Quenched free energy of a disordered frustrated Ising chain

Ising spins ± sit on an infinite chain. A step adds a spin, with weight x if it equals the last one, times y if it differs from the one before that. Steps are independently of type A with y = 4 or B with y = 3, with probabilities 3/4 and 1/4, and x = 2 throughout. Bound γ = lim ⟨ln Z⟩/N = −βf per step.

Bounds are rounded outwards (lower ones down, upper ones up), as are the least and greatest ratios below. Gaps come from the printed numbers.

The state is the last two spins, equal or not. From the old state (row) to the new (column), the transfer matrices are A = [2 4; 8 1] and B = [2 3; 6 1].

By Jensen, averaging Z itself bounds γ from above: (3/4)A + (1/4)B = [8 15; 30 4]/4 has the characteristic polynomial 8λ² − 24λ − 209 and top eigenvalue (6 + √454)/4 ≈ 6.8268, so γ ≤ 1.9209. Multiplying each type's matrix by some c > 0 only adds ⟨ln c⟩ to γ, but can improve this annealed bound (Morita). Annealing shifts the types' frequencies to 0.789 and 0.211, and c = (4, 5) counters that. It gives [34 63; 126 17]/4, with eigenvalue 115/4, and subtracting (3/4) ln 4 + (1/4) ln 5 leaves γ ≤ 1.9166. Such weights on runs of 2, 3 and 4 steps give 1.9165554, 1.9165554 and 1.9165554. From below, ln Z is convex in the entries' logarithms, so each entry may be replaced by its geometric mean: [2 3.7224; 7.4448 1] has eigenvalue 6.7880, and γ ≥ 1.9151.

End the product of matrices with the column e = (3, 4), which doesn't change γ. A step M after the k steps W multiplies Z by a weighted mean of the ratios of WMe's components to We's, whatever came earlier. So the mean logarithms of the least and greatest ratio bound γ.
k = 0: Ae = (22, 28): 7 to 22/3; Be = (18, 22): 11/2 to 6. So (3/4) ln 7 + (1/4) ln(11/2) ≤ γ ≤ (3/4) ln(22/3) + (1/4) ln 6, or 1.885 ≤ γ ≤ 1.943.
k = 1: AAe = (156, 204): 78/11 to 51/7; ABe = (124, 166): 62/11 to 83/14; BAe = (128, 160): 64/9 to 80/11; BBe = (102, 130): 17/3 to 65/11. So (9/16) ln(78/11) + (3/16) ln(62/11) + (3/16) ln(64/9) + (1/16) ln(17/3) ≤ γ ≤ (9/16) ln(51/7) + (3/16) ln(83/14) + (3/16) ln(80/11) + (1/16) ln(65/11), or 1.902 ≤ γ ≤ 1.934.
k = 2: AAAe = (1128, 1452): 121/17 to 94/13; AABe = (912, 1158): 193/34 to 76/13; ABAe = (896, 1184): 592/83 to 224/31; ABBe = (724, 946): 473/83 to 181/31; BAAe = (924, 1140): 57/8 to 231/32; BABe = (746, 910): 91/16 to 373/64; BBAe = (736, 928): 464/65 to 368/51; BBBe = (594, 742): 371/65 to 99/17. So 1.906 ≤ γ ≤ 1.925.
k = 3: AAAAe = (8064, 10476): 336/47 to 873/121; AAABe = (6456, 8454): 269/47 to 5.823; AABAe = (6528, 8352): 136/19 to 7.213; AABBe = (5232, 6738): 109/19 to 5.819; ABAAe = (6408, 8532): 801/112 to 7.207; ABABe = (5132, 6878): 5.727 to 5.810; ABBAe = (5184, 6816): 7.160 to 7.206; ABBBe = (4156, 5494): 5.740 to 5.808; BAAAe = (6612, 8220): 551/77 to 137/19; BAABe = (5298, 6630): 883/154 to 221/38; BABAe = (5344, 6560): 7.163 to 656/91; BABBe = (4286, 5290): 5.745 to 529/91; BBAAe = (5268, 6684): 7.157 to 7.203; BBABe = (4222, 5386): 5.736 to 5.804; BBBAe = (4256, 5344): 7.164 to 7.203; BBBBe = (3414, 4306): 569/99 to 5.804. The unrounded ratios give 1.9121 ≤ γ ≤ 1.9220.

Gaps are relative to the plain annealed bound's excess over the last row's midpoint, 0.0043.
k | sequences | γ ≥ | γ ≤ | gap | time
3 | 16 | 1.9121 | 1.9220 | 230% | <0.01 s
4 | 32 | 1.9135 | 1.9191 | 130% | <0.01 s
5 | 64 | 1.9151 | 1.9183 | 74% | <0.01 s
6 | 128 | 1.9156 | 1.9174 | 42% | <0.01 s
7 | 256 | 1.91613 | 1.91707 | 22% | <0.01 s
8 | 512 | 1.91626 | 1.91680 | 13% | <0.01 s
10 | 2,048 | 1.91646 | 1.91663 | 4.0% | <0.01 s
12 | 8,192 | 1.916527 | 1.916579 | 1.2% | 0.04 s
14 | 32,768 | 1.916546 | 1.916563 | 0.40% | 0.2 s
16 | 131,072 | 1.9165526 | 1.9165575 | 0.11% | 0.7 s
18 | 524,288 | 1.9165544 | 1.9165560 | 0.037% | 2 s

The periodic chain AABA = [1248 696; 1332 1089] grows at 1.9165 per step, below γ. Long pure stretches, with eigenvalues (3 + √129)/2 and (3 + √73)/2, give 1.9166, above γ.